Ising model on the checkerboard lattice, with J₁, J₂, J₄, J₅ and J₅′

The infinite checkerboard lattice consists of the integer points (x, y) with x + y odd, with metric R² = x² + y². Only symmetries that also keep the grid of points with x and y both even count. Each site has a spin σ = ±1, and H = Σ J σᵢσⱼ, counting each pair once, with couplings labelled by symmetry class.

class | R² | example | pairs per site
1 | 2 | (1,0) to (0,1) | 2
2 | 4 | (−1,0) to (1,0) | 1
4 | 10 | (3,0) to (0,1) | 4
5 | 16 | (−3,0) to (1,0) | 1
5′ | 16 | (0,1) to (4,1) | 1

Bound the ground-state energy per site, E₀, for (J₁, J₂, J₄, J₅, J₅′) = (3, 2, −1, 1, 1), (3, 1, 1, 1, −1), (−5, 2, −2, −1, 2) and (4, 4, −2, 2, −3).

With spatial averages C = ⟨σᵢσⱼ⟩, the energy per site is E = 2J₁C₁ + J₂C₂ + 4J₄C₄ + J₅C₅ + J₅′C₅′. An inequality that holds in every state of a small cluster can be averaged over all the cluster's symmetry images. That makes it a linear constraint on these moments in any configuration, periodic or not. Below, a, b, c, … are the values on a cluster's sites, in order, and brackets give the classes of their pairs. Each step adds a constraint that the last optimum violates, and minimizes E again. The steps were picked from a wider search, with the final certificate known.

For (3, 2, −1, 1, 1), E = 6C₁ + 2C₂ − 4C₄ + C₅ + C₅′. Term by term, E ≥ −14 at the moments (C₁, C₂, C₄, C₅, C₅′) = (−1, −1, 1, −1, −1).
On the triangle a (0,−1), b (3,0), c (0,1) [ac in class 2; ab, bc in 4], ⟨(a−b+c)²⟩ = 3 + 2C₂ − 4C₄ ≥ 1, as the sum is odd, so L₁ = 1 + C₂ − 2C₄ ≥ 0. It was −2 at the last optimum; now linear programming gives E ≥ −10 at (−1, −1, 0, −1, −1).
On the right triangle a (−1,0), b (1,0), c (0,1) [ac, bc in 1; ab in 2], (a+b+c)² ≥ 1 gives L₂ = 1 + 2C₁ + C₂ ≥ 0. It was −2, but (−1, 1, 1, −1, −1) still reaches −10.
On (1,0), (3,0), (0,1) [ac in 1; ab in 2; bc in 4], (a−b+c)² ≥ 1 gives L₃ = 1 + C₁ − C₂ − C₄ ≥ 0. It was −2; now E ≥ −7 at (−1/2, 0, 1/2, −1, −1).
The certificate is E + 7 = (5/4)L₁ + (9/4)L₂ + (3/2)L₃ + (1 + C₅) + (1 + C₅′), in which no term is negative. From above, a search of periodic cells suggests σ = −1 only where 3x + y ≡ 1, 3 mod 8 (8-site cell). Per cell 12 of 16, 4 of 8, 8 of 32, 8 of 8 and 8 of 8 pairs are antiparallel, which matches the optimum, so E₀ = −7.
Relative to the ordering energy (a uniformly random configuration’s energy minus this one’s), 7, the gap went 100%, 43%, 43%, 0, and dropping one constraint reopens it to 24% (L₁), 43% (L₂) or 43% (L₃). For general couplings the multipliers are (J₂ − J₁ − 6J₄)/4 on L₁, (3J₁ + J₂ + 2J₄)/4 on L₂, (J₁ − J₂ − 2J₄)/2 on L₃, J₅ on (1 + C₅) and J₅′ on (1 + C₅′). Varying J₅ alone, the proof holds for J₅ ≥ 0.

For (3, 1, 1, 1, −1), E = 6C₁ + C₂ + 4C₄ + C₅ − C₅′. With L₁ to L₃, E ≥ −11 at (−1, 1, −1, −1, 1).
On (−3,0), (1,0), (0,1) [bc in 1; ac in 4; ab in 5], (a+b+c)² ≥ 1 gives L₄ = 1 + C₁ + C₄ + C₅ ≥ 0. It was −2; now E ≥ −9 at (−1, 1, −1, 1, 1).
The certificate is E + 9 = L₂ + L₄ + 3(1 + C₁) + 3(1 + C₄) + (1 − C₅′). Take σ = −1 only where x ≡ 1 mod 2 (2-site cell). Per cell 4 of 4, 0 of 2, 8 of 8, 0 of 2 and 0 of 2 pairs are antiparallel, which matches the optimum, so E₀ = −9.
Relative to the ordering energy, 9, the gap went 22%, 0, and dropping one constraint reopens it to 22% (L₂) or 22% (L₄). As C₅ = 1 + L₄ − (1 + C₁) − (1 + C₄), and C₅ ≤ 1 always, any configuration within ε of E₀ has 1 − (1/3)ε ≤ C₅ ≤ 1.

For (−5, 2, −2, −1, 2), E = −10C₁ + 2C₂ − 8C₄ − C₅ + 2C₅′. With L₁ to L₄, E ≥ −19 at (1, 1, 1, 1, −1).
On (1,0), (0,1), (4,1) [ab in 1; ac in 4; bc in 5′], (b+c−a)² ≥ 1 gives L₅ = 1 − C₁ − C₄ + C₅′ ≥ 0. It was −2; now E ≥ −15 at (1, 1, 1, 1, 1).
The certificate is E + 15 = 2L₁ + 2L₅ + 8(1 − C₁) + 2(1 − C₄) + (1 − C₅). Take σ = +1 everywhere. Per cell 0 of 4, 0 of 2, 0 of 8, 0 of 2 and 0 of 2 pairs are antiparallel, which matches the optimum, so E₀ = −15.
Relative to the ordering energy, 15, the gap went 27%, 0, and dropping one constraint reopens it to 27% (L₁) or 27% (L₅). For general couplings the multipliers are J₂ on L₁, J₅′ on L₅, −2J₁ − J₅′ on (1 − C₁), −2J₂ − 4J₄ − J₅′ on (1 − C₄) and −J₅ on (1 − C₅). Varying J₅ alone, the proof holds for J₅ ≤ 0.

For (4, 4, −2, 2, −3), E = 8C₁ + 4C₂ − 8C₄ + 2C₅ − 3C₅′. With L₁ to L₅, E ≥ −13 at (−1/2, 0, 1/2, −1, 1).
On the sites of L₅, (a+b−c)² ≥ 1 gives L₆ = 1 + C₁ − C₄ − C₅′ ≥ 0. It was −1; now E ≥ −10 at (−1/2, 0, 1/2, −1, 0).
On a (1,−2), b (0,−1), c (4,−1), d (3,0), e (0,1), f (4,1), g (1,2), add these lines, whose means follow the arrows:
  ab + cd + df + eg → 4C₁
  cf → C₂
  −(ac + ae + bd + bg + de + fg) → −6C₄
  −(ag + bc + ef) → −3C₅′
Over 2⁷ states the least sum is −4, so L₇ = 4 + 4C₁ + C₂ − 6C₄ − 3C₅′ ≥ 0. It was −1; now E ≥ −9 at (−1/2, 0, 1/2, −1, −1/3).
On a (0,−1), b (−1,0), c (1,0), d (3,0), e (−2,1), f (0,1), g (2,1), k (−1,2), l (1,2), m (0,3), add:
  2(cg + gl) + ab + ac + be + bf + cf + dg + ek + fl + km + lm → 14C₁
  af + bc + cd + fm → 4C₂
  −(bg + gk) − 2(ce + el) → −6C₄
  am + bd → 2C₅
  −3eg → −3C₅′
  cl − ef → 0, in a further class 2′, with R² = 4
  dl − ck → 0, in a further class 3, with R² = 8
Over 2¹⁰ states the least sum is −9, so L₈ = 9 + 14C₁ + 4C₂ − 6C₄ + 2C₅ − 3C₅′ ≥ 0. It was −2, but (0, −1, 0, −1, 1) still reaches −9.
On (−1,0), (1,0), (3,0) [ab, bc in 2; ac in 5], (a+b+c)² ≥ 1 gives L₉ = 1 + 2C₂ + C₅ ≥ 0. It was −2; now E ≥ −41/5 at (−3/10, 0, 1/2, −1, −1/15).
On a (1,−2), b (1,0), c (−2,1), d (0,1), e (2,1) [bd, be in 1; ab, cd, de in 2′; ad, ae, bc in 4; ce in 5′; ac in a further class 6, with R² = 18], ⟨(b+d+e−a−c)²⟩ = 5 + 4C₁ − 6C₄ − 2C₅′ − 2C₂′ + 2C₆ ≥ 1, so 2 + 2C₁ − 3C₄ − C₅′ − C₂′ + C₆ ≥ 0. On a (−1,0), b (1,0), c (3,0), d (0,3), e (2,3) [ab, bc in 2; de in 2′; ad, bd, be, ce in 4; ac in 5; ae, cd in 6], ⟨(a+b+c−d−e)²⟩ = 5 + 4C₂ − 8C₄ + 2C₅ + 2C₂′ − 4C₆ ≥ 1, so 2 + 2C₂ − 4C₄ + C₅ + C₂′ − 2C₆ ≥ 0. On a (1,−2), b (−1,0), c (1,0), d (−2,1), e (0,1), f (2,1), g (1,2) [bd, be, ce, cf, eg, fg in 1; bc in 2; ac, cg, de, ef in 2′; ab, bg in 3; ae, af, bf, cd, dg in 4; ag, df in 5′; ad in 6], ⟨(c+e+f+g−a−b−d)²⟩ = 7 + 8C₁ − 2C₂ − 10C₄ − 4C₅′ + 2C₆ ≥ 1, so 3 + 4C₁ − C₂ − 5C₄ − 2C₅′ + C₆ ≥ 0. Adding these three cancels C₂′ and C₆ and leaves L₁₀ = 7 + 6C₁ + C₂ − 12C₄ + C₅ − 3C₅′ ≥ 0. It was −8/5; now E ≥ −23/3 at (−1/3, −1/3, 1/3, −1/3, 1/9).
The certificate is E + 23/3 = (1/3)L₇ + (1/3)L₈ + L₉ + (1/3)L₁₀. Take σ = −1 only at (4,−1), (1,0), (0,1), (2,1), (4,1), (−1,2), (2,3), (−1,4), (1,4), with periods (6,0), (0,6) (18-site 3×3 cell). Per cell 24 of 36, 12 of 18, 24 of 72, 12 of 18 and 8 of 18 pairs are antiparallel, which matches the optimum, so E₀ = −23/3.
Relative to the ordering energy, 23/3, the gap went 70%, 30%, 17%, 17%, 7.0%, 0, and dropping one constraint reopens it to 2.5% (L₇), 5.8% (L₈), 17% (L₉) or 7.0% (L₁₀). The simpler choice of σ = −1 only where 3x + y ≡ 1, 3 mod 8 (8-site cell) has moments (−1/2, 0, 1/2, −1, −1), so the certificate's nonzero term is L₇ = 2, and it lies (1/3)·2 = 2/3 above the lower bound.

The searches whose results were kept took 0.4 s.